The lowest ¹S level of H⁻, with all forces screened at κ = 0.08

Two electrons move in continuous space around a fixed nucleus of charge 1. In atomic units,
H = p₁²/2 + p₂²/2 − exp(−0.08r₁)/r₁ − exp(−0.08r₂)/r₂ + exp(−0.08r₁₂)/r₁₂.
The ¹S sector has L = 0, even parity and symmetry in the positions of 1 and 2. Its continuum starts at E∞, the screened 1s energy of H. Enclose its lowest level E₁, relative to the binding energy B₁ = E∞ − E₁, taking the bound on E₂ from a homotopy.

Bounds and the final range are rounded outwards (lower ends down, upper ends up), but Ritz values along the path to the nearest. Gaps, shortfalls and margins come from the printed numbers, unless stated otherwise.

The start. Dropping exp(−0.08r₁₂)/r₁₂ leaves H(0), two electrons in −exp(−0.08r)/r. Counting nodes in interval arithmetic gives −0.42456852 ≤ E∞ ≤ −0.42456851. Every other orbital lies above −0.062, and twice that exceeds E∞, so below E∞ one electron stays in 1s. Screening raises a level by between 0 and 0.08:
orbital | Coulomb | screened ≥ | Coulomb + 0.08
1s | −0.50000 | −0.42457 | −0.42000
2s | −0.12500 | −0.06147 | −0.04500
3s | −0.05556 | −0.00778 | 0.02444
There is no 4s level below −0.0009.
Adding E∞, the lowest ¹S levels of H(0) are at least −0.84914 (1s²), −0.48604 (1s2s), −0.43235 (1s3s) and −0.42547 (all the rest).

The homotopy. H(t) = H(0) + t exp(−0.08r₁₂)/r₁₂ increases with t, so a lower bound on a level holds for all later t. Each step picks a t at which level j is still under the known bound ρ on level j + 1, and bounds level j by Temple's inequality, Eⱼ ≥ ⟨H⟩ − σ²/(ρ − ⟨H⟩), for a function of 81 terms with variance σ². It starts from H(0)'s level 4, and rounds each bound down:
t | known | ⟨H(t)⟩ | σ² | new
0.26 | E₄ ≥ −0.42547 | −0.425983 | 2.91e-7 | E₃ ≥ −0.42656
0.66 | E₃ ≥ −0.42656 | −0.427263 | 6.29e-7 | E₂ ≥ −0.42816
So the index falls from 4 to 2.

The lowest Ritz values along the path, in the homotopy's space of 81 terms, with – for those above E∞:
t | E₁ | E₂ | E₃
0 | −0.84914 | −0.48603 | −0.43234
0.25 | −0.72167 | −0.45370 | −0.42613
0.5 | −0.61293 | −0.43400 | –
0.75 | −0.52244 | −0.42530 | –
1 | −0.45106 | – | –

Temple and Lehmann. Take the bound on E₂ as ρ = −0.42816. No level lies between E₁ and ρ, so (H − E₁)(H + 0.42816) ≥ 0. Any ψ with ⟨H⟩ < −0.42816 and variance σ² then gives E₁ ≥ ⟨H⟩ − σ²/(−0.42816 − ⟨H⟩). Temple's bound uses the lowest Rayleigh–Ritz function, and Lehmann's the function that maximizes the right-hand side, among
ψ = P(Ω) exp(−r₁ − 0.68r₂) + P(Ω − 2) exp(−2.2r₁ − 2.2r₂) + (1 ↔ 2),
where each P(n) is any polynomial of degree n in r₁, r₂, r₁₂ (absent for n < 0). The table gives the Ritz upper bound, that function's variance, the two lower bounds, and the gap from Lehmann to Ritz.
Ω | terms | Ritz | σ² | Temple | Lehmann | gap/B₁ | seconds
0 | 1 | −0.383 | 0.153 | – | – | – | 0.03
1 | 4 | −0.4469 | 0.00444 | −0.69 | −0.62 | 6.5 | 0.04
2 | 11 | −0.4503 | 0.00206 | −0.544 | −0.470 | 0.74 | 0.08
3 | 23 | −0.4509 | 2.83e-4 | −0.464 | −0.4543 | 0.13 | 0.2
4 | 42 | −0.45104 | 6.62e-5 | −0.4540 | −0.45153 | 0.018 | 0.4
5 | 69 | −0.451061 | 1.35e-5 | −0.45166 | −0.451133 | 0.0027 | 0.8
6 | 106 | −0.4510643 | 2.18e-6 | −0.451160 | −0.4510734 | 3.4e-4 | 2
7 | 154 | −0.4510648 | 5.12e-7 | −0.451088 | −0.4510673 | 9.4e-5 | 4
Up to Ω = 0 the Ritz value exceeds −0.42816, so no lower bound is given. At Ω = 2, by the unrounded values, Lehmann gives up about 7.0e-4 in ⟨H⟩ to cut σ² from 0.00206 to 4.31e-4. Interval arithmetic certifies −0.4510673 ≤ E₁ ≤ −0.4510648, and the upper bound gives the scale B₁ ≈ 0.02650.

A certificate of 10 terms:
ψ = (1 − 0.18r₂ + 0.41r₁₂ + 0.19r₂² − 0.13r₁r₂ − 0.09r₂r₁₂ + 0.11r₁r₁₂ − 0.032r₁₂² + 0.009r₂r₁₂² + 0.00036r₂⁴) exp(−r₁ − 0.68r₂) + (1 ↔ 2)
has ⟨H⟩ ≈ −0.45072 and σ² ≈ 1.60e-4. Subtracting 1.60e-4/0.02256 gives E₁ ≥ −0.4579, which is 0.26 B₁ short of the upper bound. Refitting without each term in turn, with unrounded coefficients, multiplies the shortfall by 80, 2.7, 36, 18, 12, 2.9, 6.7, 2.9, 2.7, 1.0.

Where the slack in E₁ is. By quadrature, each range of the larger distance holds these shares of the Ritz function's probability and variance:
max(r₁, r₂) | probability at Ω = 6 | σ² at Ω = 2 | σ² at Ω = 6
below 0.5 | < 0.1% | 21.0% | 44.7%
0.5 to 1 | 1.3% | 40.3% | 17.3%
1 to 4 | 58.7% | 30.8% | 15.5%
4 to 10 | 37.5% | 6.9% | 13.4%
above 10 | 2.5% | 1.0% | 9.1%

What the starting level buys:
start at t = 0 | steps in t | E₂ ≥ | margin over E₁'s upper bound, in B₁
E₂ ≥ −0.48604 | none | −0.48604 | too low
E₃ ≥ −0.43235 | 0.51 | −0.43492 | 0.61
E₄ ≥ −0.42547 | 0.26, 0.66 | −0.42816 | 0.86

What follows. One unit of energy is about 27.211 eV, and the approximate values come from the lower ends. The last 2 columns show how far each lower bound falls short of the best upper one, divided by that level's scale.
k | Bₖ | ≈ Bₖ in eV | H(0) | Lehmann
1 | 0.0264962 to 0.0264988 | 0.721 | 15 | 9.4e-5
Any second ¹S level is bound by at most 0.0036.